Do the charges −1, −0.95 and 1.2 bind at masses 1, 1 and 1?

In the 3D continuum (ħ = 1), three particles with masses 1, 1 and 1 and charges −1, −0.95 and 1.2 have
H = p₁²/2 + p₂²/2 + p₃²/2 + 0.95/r₁₂ − 1.2/r₁₃ − 1.14/r₂₃.
E is the bottom of the spectrum at zero total momentum, with no exchange symmetry imposed.

Final and intermediate bounds are rounded outwards (lower ones down, upper ones up), with their coefficients rounded in the safe direction. Percentages come from the printed numbers.

1. The threshold. The atom 13 has reduced mass 1/2 and energy −0.36 and the atom 23 has reduced mass 1/2 and energy −0.3249, so binding means E < −0.36. Far away, particle 2 feels −0.19/r, which guarantees some binding but not how much.

2. One exponential. Any state's mean energy bounds E from above. Put r₁₂ = x + y, r₁₃ = x + z, r₂₃ = y + z, with volume r₁₂r₁₃r₂₃ dx dy dz. For the weight exp(−αx − βy − γz), let Π = αβγ. In units of 1/Π³, the overlap (the integral of 1) is 2(α + β + γ)(αβ + αγ + βγ) − 4Π, and the integral of 1/r₁₂ is 2α²β² + (α + β + γ)Π. By parts, ψ = e^(−F) has ⟨p²⟩ = ⟨∇²F⟩/2. Between two exponentials with exponents a, b and a′, b′ at a particle, its p² gives (a + b)(a′ + b′) − (ab′ + a′b)(1 − cos θ), with θ the angle there, and the integral of 1 − cos θ₁ is 4α²(β + γ). Take ψ = exp(−3r₁₃/2 − r₂₃).
ψ² has (α, β, γ) = (3, 2, 5), Π = 30 and overlap 2·10·31 − 4·30 = 500. 1/r₁₂ gives 2·6² + 300 = 372, 1/r₁₃ gives 2·15² + 300 = 750 and 1/r₂₃ gives 2·10² + 300 = 500.
Then p₁² gives (3/2)·750 = 1125, p₂² gives 500 and p₃² gives (3/2)·750 + 500 = 1625. The kinetic energy is (1/2)·1125 + (1/2)·500 + (1/2)·1625 = 1625 and the net attraction is −0.95·372 + 1.2·750 + 1.14·500 = 1116.6.
Multiplying the exponents by λ gives ⟨H⟩ ≤ 3.25λ² − 2.2332λ. At λ ≈ 0.3436, E ≤ −2.2332²/(4·3.25) ≤ −0.38362. That is 6.6% below −0.36.

3. Two exponentials. Take ψ = φ + 2χ/3, with φ = exp(−5r₁₃ − 2r₂₃) and χ = exp(−2r₁₃ − 5r₂₃).
φ² has (α, β, γ) = (10, 4, 14), Π = 560 and overlap 2·28·236 − 4·560 = 10976. 1/r₁₂ gives 2·40² + 15680 = 18880, 1/r₁₃ gives 2·140² + 15680 = 54880 and 1/r₂₃ gives 2·56² + 15680 = 21952.
Then p₁² gives 5·54880 = 274400, p₂² gives 2·21952 = 43904 and p₃² gives 5·54880 + 2·21952 = 318304. The kinetic energy is (1/2)·274400 + (1/2)·43904 + (1/2)·318304 = 318304 and the net attraction is −0.95·18880 + 1.2·54880 + 1.14·21952 = 72945.28.
φχ has (α, β, γ) = (7, 7, 14), Π = 686 and overlap 2·28·245 − 4·686 = 10976. 1/r₁₂ gives 2·49² + 19208 = 24010, 1/r₁₃ gives 2·98² + 19208 = 38416 and 1/r₂₃ gives 2·98² + 19208 = 38416. The three 1 − cos θ give 4116, 4116 and 10976.
Then p₁² gives 10·10976 = 109760, p₂² gives 10·10976 = 109760 and p₃² gives 49·10976 − 29·10976 = 219520. The kinetic energy is (1/2)·109760 + (1/2)·109760 + (1/2)·219520 = 219520 and the net attraction is −0.95·24010 + 1.2·38416 + 1.14·38416 = 67083.94.
χ² has (α, β, γ) = (4, 10, 14), Π = 560 and overlap 2·28·236 − 4·560 = 10976. 1/r₁₂ gives 2·40² + 15680 = 18880, 1/r₁₃ gives 2·56² + 15680 = 21952 and 1/r₂₃ gives 2·140² + 15680 = 54880.
Then p₁² gives 2·21952 = 43904, p₂² gives 5·54880 = 274400 and p₃² gives 2·21952 + 5·54880 = 318304. The kinetic energy is (1/2)·43904 + (1/2)·274400 + (1/2)·318304 = 318304 and the net attraction is −0.95·18880 + 1.2·21952 + 1.14·54880 = 70969.6.
Relative to φ², the other two have the weights (4/3)·(40/49)³ ≈ 0.7253214 and (4/9)·1³ = 4/9. The sums are about 23815.35 for the norm, 618995.0 for the kinetic energy and 153144.7 for the attraction.
Multiplying the exponents by λ gives ⟨H⟩ ≤ 25.9915λ² − 6.43050λ. At λ ≈ 0.1237, E ≤ −6.43050²/(4·25.9915) ≤ −0.39773.

Result: E ≤ −0.39773. The system is bound by at least 0.39773 − 0.36 = 0.03773, or about 10.5% of the atom's binding energy. A large basis gives −0.40592 (uncertified), so the proof finds about 82% of the binding.
Step 3's state has ⟨1/r₁₂⟩ ≤ 0.233, ⟨1/r₁₃⟩ ≈ 0.480 and ⟨1/r₂₃⟩ ≈ 0.385. So it stays below −0.36 while the coefficient of 1/r₁₂ is under 0.95 + 0.03773/0.233 ≥ 1.11.

Second case. Three particles with masses 1, 1 and 1 and charges −1, −1.05 and 1.2 have
H = p₁²/2 + p₂²/2 + p₃²/2 + 1.05/r₁₂ − 1.2/r₁₃ − 1.26/r₂₃.

1. The threshold. The atom 13 has reduced mass 1/2 and energy −0.36 and the atom 23 has reduced mass 1/2 and energy −0.3969, so binding means E < −0.3969. Far away, particle 1 feels −0.15/r, which guarantees some binding but not how much.

2. One exponential. Take ψ = exp(r₁₂/2 − 9r₁₃/2 − 7r₂₃).
ψ² has (α, β, γ) = (8, 13, 23), Π = 2392 and overlap 2·44·587 − 4·2392 = 42088. 1/r₁₂ gives 2·104² + 105248 = 126880, 1/r₁₃ gives 2·184² + 105248 = 172960 and 1/r₂₃ gives 2·299² + 105248 = 284050.
Then p₁² gives −(1/2)·126880 + (9/2)·172960 = 714880, p₂² gives −(1/2)·126880 + 7·284050 = 1924910 and p₃² gives (9/2)·172960 + 7·284050 = 2766670. The kinetic energy is (1/2)·714880 + (1/2)·1924910 + (1/2)·2766670 = 2703230 and the net attraction is −1.05·126880 + 1.2·172960 + 1.26·284050 = 432231.
Multiplying the exponents by λ gives ⟨H⟩ ≤ 64.2281λ² − 10.2696λ. At λ ≈ 0.07995, E ≤ −10.2696²/(4·64.2281) ≤ −0.41050. That is 3.4% below −0.3969.

3. Two exponentials. Take ψ = φ + 0.8χ, with φ = exp(−7r₁₃ − 3r₂₃) and χ = exp(−2r₁₃ − 7r₂₃).
φ² has (α, β, γ) = (14, 6, 20), Π = 1680 and overlap 2·40·484 − 4·1680 = 32000. 1/r₁₂ gives 2·84² + 67200 = 81312, 1/r₁₃ gives 2·280² + 67200 = 224000 and 1/r₂₃ gives 2·120² + 67200 = 96000.
Then p₁² gives 7·224000 = 1568000, p₂² gives 3·96000 = 288000 and p₃² gives 7·224000 + 3·96000 = 1856000. The kinetic energy is (1/2)·1568000 + (1/2)·288000 + (1/2)·1856000 = 1856000 and the net attraction is −1.05·81312 + 1.2·224000 + 1.26·96000 = 304382.4.
φχ has (α, β, γ) = (9, 10, 19), Π = 1710 and overlap 2·38·451 − 4·1710 = 27436. 1/r₁₂ gives 2·90² + 64980 = 81180, 1/r₁₃ gives 2·171² + 64980 = 123462 and 1/r₂₃ gives 2·190² + 64980 = 137180. The three 1 − cos θ give 9396, 11200 and 27436.
Then p₁² gives 14·27436 = 384104, p₂² gives 21·27436 = 576156 and p₃² gives 90·27436 − 55·27436 = 960260. The kinetic energy is (1/2)·384104 + (1/2)·576156 + (1/2)·960260 = 960260 and the net attraction is −1.05·81180 + 1.2·123462 + 1.26·137180 = 235762.2.
χ² has (α, β, γ) = (4, 14, 18), Π = 1008 and overlap 2·36·380 − 4·1008 = 23328. 1/r₁₂ gives 2·56² + 36288 = 42560, 1/r₁₃ gives 2·72² + 36288 = 46656 and 1/r₂₃ gives 2·252² + 36288 = 163296.
Then p₁² gives 2·46656 = 93312, p₂² gives 7·163296 = 1143072 and p₃² gives 2·46656 + 7·163296 = 1236384. The kinetic energy is (1/2)·93312 + (1/2)·1143072 + (1/2)·1236384 = 1236384 and the net attraction is −1.05·42560 + 1.2·46656 + 1.26·163296 = 217052.16.
Relative to φ², the other two have the weights 1.6·(56/57)³ ≈ 1.517258 and 0.64·(5/3)³ = 80/27. The sums are about 142747.5 for the norm, 6976322 for the kinetic energy and 1305212 for the attraction.
Multiplying the exponents by λ gives ⟨H⟩ ≤ 48.8718λ² − 9.14350λ. At λ ≈ 0.09355, E ≤ −9.14350²/(4·48.8718) ≤ −0.42766.

Result: E ≤ −0.42766. The system is bound by at least 0.42766 − 0.3969 = 0.03076, or about 7.8% of the atom's binding energy. A large basis gives −0.43641 (uncertified), so the proof finds about 78% of the binding.
Step 3's state has ⟨1/r₁₂⟩ ≤ 0.217, ⟨1/r₁₃⟩ ≈ 0.360 and ⟨1/r₂₃⟩ ≈ 0.516. So it stays below −0.3969 while the coefficient of 1/r₁₂ is under 1.05 + 0.03076/0.217 ≥ 1.19.